LiBe⁶⁺ at a bond length of 1: a moment bootstrap for the energy, and which identities to add

An electron moves around two fixed nuclei on the z axis: A, of charge 4, at z = −0.5, and B, of charge 3, at z = 0.5. Its distances are a from A and b from B. E is the ground-state energy. In atomic units, without the constant Coulomb energy between A and B,
  H = −∇²/2 + V, with V = −4/a − 3/b.
A large variational calculation gives E ≈ −11.15937 (computed), and the continuum starts at 0. The task is to prove a lower bound without a basis set.

The configurations are |a − b| ≤ 1 ≤ a + b. Let c = (a² + b² − 1)/(2ab), the cosine of the angle between the directions to A and B. The lowest state is unique and has no nodes, so it is a function of a and b. With Δ = ∇²,
  |∇a|² = 1, |∇b|² = 1, ∇a·∇b = c, Δa = 2/a, Δb = 2/b.

Let ψ be the lowest state, ⟨X⟩ the mean of X with weight |ψ|², and g = ∇ ln ψ. For any function f, ⟨f(H − E)⟩ = 0, which after integrating by parts reads
  ⟨f|g|²/2 + f(V − E) − Δf/4⟩ = 0.
For any vector field Y, integrating by parts gives
  ⟨Y·g + div Y/2⟩ = 0,
where div(h∇v) = ∇h·∇v + hΔv. Here Y and ∇f must stay bounded near the charges, have no jumps, and grow at most like a power, so that no boundary term is left. The bootstrap keeps a few of these identities, forgets that they come from a wave function, and allows any probability distribution of the configuration and of g that satisfies them. The bound is the lowest energy of any allowed distribution. An identity that this distribution already satisfies can't improve it alone. One that it violates may not either, if other distributions tie with it. To prove a bound, add the identities with multipliers, so that f and Y become sums. Completing the square in g gives
  ⟨f(V − E) − Δf/4 + div Y/2 − |Y|²/(2f)⟩ ≤ 0, provided that f ≥ 0.
So if the function in these brackets is nowhere negative with E₀ in place of E, then (E − E₀)⟨f⟩ ≥ 0, and E ≥ E₀. “Proved” means that this was verified rigorously for all configurations by Bernstein subdivision. Proved bounds are rounded down, and the gaps and their percentages come from the bounds and E as printed. Limits are for ε → 0⁺, and a vanishing probability can still add to a mean that is large there. The distributions are rounded, so they meet even the kept identities only to within about 3% of their terms.

Each round scans a list of 30 simple identities for single additions, taking each f with its matching Y. It also looks for groups, by adding all the identities up to some degree and, if they gain, dropping the least useful in turn. It sets aside additions that gain too little, are numerically doubtful, or would bring more than 6 new identities or 17 in all. Of the rest it keeps the one with the largest estimate of ln(old gap/new gap)/(n + 1), even if another has a better bound. Here n is the number of identities added, and the gap is to the computed E. Any other additions shown are picked afterwards, and only if their bounds are worse and don't nearly tie. The tests on the distributions also come afterwards, and play no part in the choice.

Start with (1), (2) and (3):
  (1) f = 1: ⟨|g|²⟩/2 − 4⟨1/a⟩ − 3⟨1/b⟩ − E = 0.
  (2) Y = ∇a: ⟨∇a·g⟩ + ⟨1/a⟩ = 0.
  (3) Y = ∇b: ⟨∇b·g⟩ + ⟨1/b⟩ = 0.
With f = 1 and Y = 4∇a + 3∇b, E ≥ −24.5 is proved, which leaves a gap of 13 to the computed E.
The allowed distribution with the lowest energy is about this one (computed), which no wave function has:
  probability 1 at a = 0.5, b = 1.5 (on the axis, on the side of A), with g = −4∇a − 3∇b
  probability 6.3ε at a = 1 + ε, b = ε (at B), with g = −4∇a − 3∇b
  probability 5ε at a = ε, b = 1 + ε (at A), with g = −4∇a − 3∇b

Round 1. Some of the candidate identities, tested on this distribution with E = −24.5:
  (4) f = a²: ⟨a²|g|²⟩/2 − 3/2 − 3⟨a²/b⟩ − 4⟨a⟩ − E⟨a²⟩ = 0.
    Here the left side is 6.1 − 1.5 − 19.4 − 2.0 + 6.1 ≈ −10.7.
  (5) Y = a²∇a: ⟨a²∇a·g⟩ + 2⟨a⟩ = 0.
    Here the left side is −1.75 + 1.00 ≈ −0.75.
  (6) Y = a²∇b: ⟨a²∇b·g⟩ + ⟨a²/b⟩ + ⟨ac⟩ = 0.
    Here the left side is −1.75 + 6.47 + 0.50 ≈ 5.22.
  (7) f = b: ⟨b|g|²⟩/2 − ⟨1/b⟩/2 − 3 − 4⟨b/a⟩ − E⟨b⟩ = 0.
    Here the left side is 36.8 − 3.5 − 3.0 − 32.0 + 36.8 ≈ 35.1.
  (8) Y = b∇a: ⟨b∇a·g⟩ + ⟨b/a⟩ + ⟨c⟩/2 = 0.
    Here the left side is −10.5 + 8.0 + 0.5 ≈ −2.0.
  (9) Y = b∇b: ⟨b∇b·g⟩ + 3/2 = 0.
    Here the left side is −10.5 + 1.5 ≈ −9.0.
  (10) f = a: ⟨a|g|²⟩/2 − ⟨1/a⟩/2 − 4 − 3⟨a/b⟩ − E⟨a⟩ = 0.
    Here the left side is 12.3 − 3.5 − 4.0 − 19.9 + 12.3 ≈ −2.8.
  (11) Y = a∇a: ⟨a∇a·g⟩ + 3/2 = 0.
    Here the left side is −3.50 + 1.50 ≈ −2.00.
  (12) Y = a∇b: ⟨a∇b·g⟩ + ⟨a/b⟩ + ⟨c⟩/2 = 0.
    Here the left side is −3.50 + 6.63 + 0.50 ≈ 3.63.
Adding identities to those kept so far would give (computed):
  (4), (5) and (6): E ≥ −11.9
  (7), (8) and (9): E ≥ −12.3
  (10), (11) and (12): E ≥ −12.8
Keep (4), (5) and (6). Leaving one of them out would give, for example (computed):
  (4) and (5) alone: no gain (meaning under about 1% of what is left to gain)
  (4) and (6) alone: E ≥ −12.7
With f = 1 + 0.344a² and Y = (4.05 − 2.4a²)∇a + (0.2 + 3.9a²)∇b, E ≥ −11.97 is proved, which leaves a gap of 0.81.
The allowed distribution with the lowest energy is about this one (computed), which no wave function has:
  probability 0.594 at a = 0.253, b = 1.253 (on the axis, on the side of A), with g = −3.81∇a − 0.44∇b
  probability 0.33 at a = 0.25, b = 0.75 (between A and B, on the side of A), with g = −3.82∇a − 0.43∇b
  probability 0.04 at a = 0.94, b = 0.06 (between A and B, on the side of B), with g = −1.48∇a − 2.8∇b
  probability 0.036 at a = 2.03, b = 1.97 (on the side of B), with g = 2.42∇a − 6.73∇b

Round 2. Some of the candidate identities, tested on this distribution with E = −11.97:
  (11) as above.
    Here the left side is −1.12 + 1.50 ≈ 0.38.
  (10) as above.
    Here the left side is 2.69 − 1.86 − 4.00 − 2.68 + 4.11 ≈ −1.74.
  (12) as above.
    Here the left side is −0.746 + 0.894 + 0.128 ≈ 0.276.
  (7) as above.
    Here the left side is 8.9 − 0.8 − 3.0 − 15.9 + 12.7 ≈ 1.9.
  (8) as above.
    Here the left side is −4.25 + 3.97 + 0.13 ≈ −0.15.
  (13) Y = ab∇a: ⟨ab∇a·g⟩ + 3⟨b⟩/2 + ⟨ac⟩/2 = 0.
    Here the left side is −1.51 + 1.60 + 0.05 ≈ 0.14.
Adding identities to those kept so far would give (computed):
  (11): E ≥ −11.84
  (10), (11) and (12): E ≥ −11.72
  (7), (8) and (10): E ≥ −11.38
  (8): E ≥ −11.92
  (13): E ≥ −11.92
Keep (7), (8) and (10). Leaving one of them out would give, for example (computed):
  (7) and (8) alone: E ≥ −11.57
  (7) and (10) alone: E ≥ −11.52
With f = 1 − 0.2a + 0.95b + 0.497a² and Y = (3.7 + 4b − 1.7a²)∇a + (0.907 + 3.91a²)∇b, E ≥ −11.39 is proved, which leaves a gap of 0.23.
The allowed distribution with the lowest energy is about this one (computed), which no wave function has:
  probability 0.455 at a = 0.313, b = 1.313 (on the axis, on the side of A), with g = −3.93∇a − 0.58∇b
  probability 0.39 at a = 0.345, b = 0.655 (between A and B, on the side of A), with g = −3.79∇a − 0.85∇b
  probability 0.12 at a = 1.16, b = 0.38 (on the side of B), with g = −1.63∇a − 3.43∇b
  probability 0.035 at a = 0.865, b = 0.135 (between A and B, on the side of B), with g = −2.24∇a − 2.89∇b
  probability 0.87ε at a = ε, b = 1 + ε (at A), with g = −3.95∇a − 0.47∇b

Round 3. Some of the candidate identities, tested on this distribution with E = −11.39:
  (11) as above.
    Here the left side is −1.51 + 1.50 ≈ −0.01.
  (12) as above.
    Here the left side is −0.870 + 0.904 + 0.048 ≈ 0.082.
  (14) Y = ab∇b: ⟨ab∇b·g⟩ + 3⟨a⟩/2 + ⟨bc⟩/2 = 0.
    Here the left side is −0.816 + 0.670 + 0.181 ≈ 0.035.
  (15) f = ab: ⟨ab|g|²⟩/2 − ⟨a/b⟩/2 − ⟨b/a⟩/2 − 3⟨a⟩ − 4⟨b⟩ − ⟨c⟩/2 − E⟨ab⟩ = 0.
    Here the left side is 2.83 − 0.45 − 1.78 − 1.34 − 3.61 − 0.05 + 3.78 ≈ −0.62.
Adding identities to those kept so far would give (computed):
  (12): E ≥ −11.370
  (11): no gain
  (11), (12), (14) and (15): E ≥ −11.283
Keep (11), (12), (14) and (15). Leaving one of them out would give, for example (computed):
  (11), (12) and (14) alone: E ≥ −11.358
  (11), (12) and (15) alone: E ≥ −11.354
With f = 1 − 0.4a + 0.672b + 0.338a² − 0.25ab and Y = (3.367 − 2.5a + 3b + 0.23a²)∇a + (0.712 + 1.6a + 1.04a² − 1.2ab)∇b, E ≥ −11.288 is proved, which leaves a gap of 0.13.
The allowed distribution with the lowest energy is about this one (computed), which no wave function has:
  probability 0.58 at a = 0.289, b = 0.938 (on the side of A), with g = −3.71∇a − 0.63∇b
  probability 0.2 at a = 0.64, b = 1.33 (on the side of A), with g = −3.74∇a − 0.73∇b
  probability 0.093 at a = 1.15, b = 0.37 (on the side of B), with g = −1.69∇a − 3.03∇b
  probability 0.06 at a = 0.06, b = 1.06 (on the axis, on the side of A), with g = −3.82∇a − 0.44∇b
  probability 0.04 at a = 0.875, b = 0.125 (between A and B, on the side of B), with g = −1.79∇a − 2.88∇b
  probability 0.027 at a = 0.235, b = 0.765 (between A and B, on the side of A), with g = −3.65∇a − 0.67∇b

Round 4. Some of the candidate identities, tested on this distribution with E = −11.288:
  (13) as above.
    Here the left side is −1.46 + 1.40 + 0.05 ≈ −0.01.
  (16) f = a³: ⟨a³|g|²⟩/2 − 3⟨a⟩ − 3⟨a³/b⟩ − 4⟨a²⟩ − E⟨a³⟩ = 0.
    Here the left side is 1.84 − 1.34 − 1.95 − 1.14 + 2.65 ≈ 0.06.
  (17) Y = a³∇b: ⟨a³∇b·g⟩ + ⟨a³/b⟩ + 3⟨a²c⟩/2 = 0.
    Here the left side is −0.765 + 0.651 + 0.132 ≈ 0.018.
  (18) Y = b²∇a: ⟨b²∇a·g⟩ + ⟨b²/a⟩ + ⟨bc⟩ = 0.
    Here the left side is −3.75 + 3.52 + 0.20 ≈ −0.03.
  (9) as above.
    Here the left side is −1.44 + 1.50 ≈ 0.06.
  (19) Y = a³∇a: ⟨a³∇a·g⟩ + 5⟨a²⟩/2 = 0.
    Here the left side is −0.716 + 0.714 ≈ −0.002.
Adding identities to those kept so far would give (computed):
  (13): no gain
  (18): no gain
  (9): no gain
  (16), (17) and (19): E ≥ −11.242
Keep (16), (17) and (19). Leaving one of them out would give, for example (computed):
  (16) and (17) alone: E ≥ −11.254
  (16) and (19) alone: E ≥ −11.265
With f = 1 + 0.55a + 0.497b − 1.594a² − 0.17ab + 1.2a³ and Y = (4.2 − 0.6a + 2b − 4.57a² + 3a³)∇a + (0.445 + 2a − 0.56a² − 0.8ab + 2a³)∇b, E ≥ −11.246 is proved, which leaves a gap of 0.087.
One more round was tried, but did not end in a better proved bound.

With 16 identities, the gap is 0.65% of the first one, and 0.78% of the binding energy.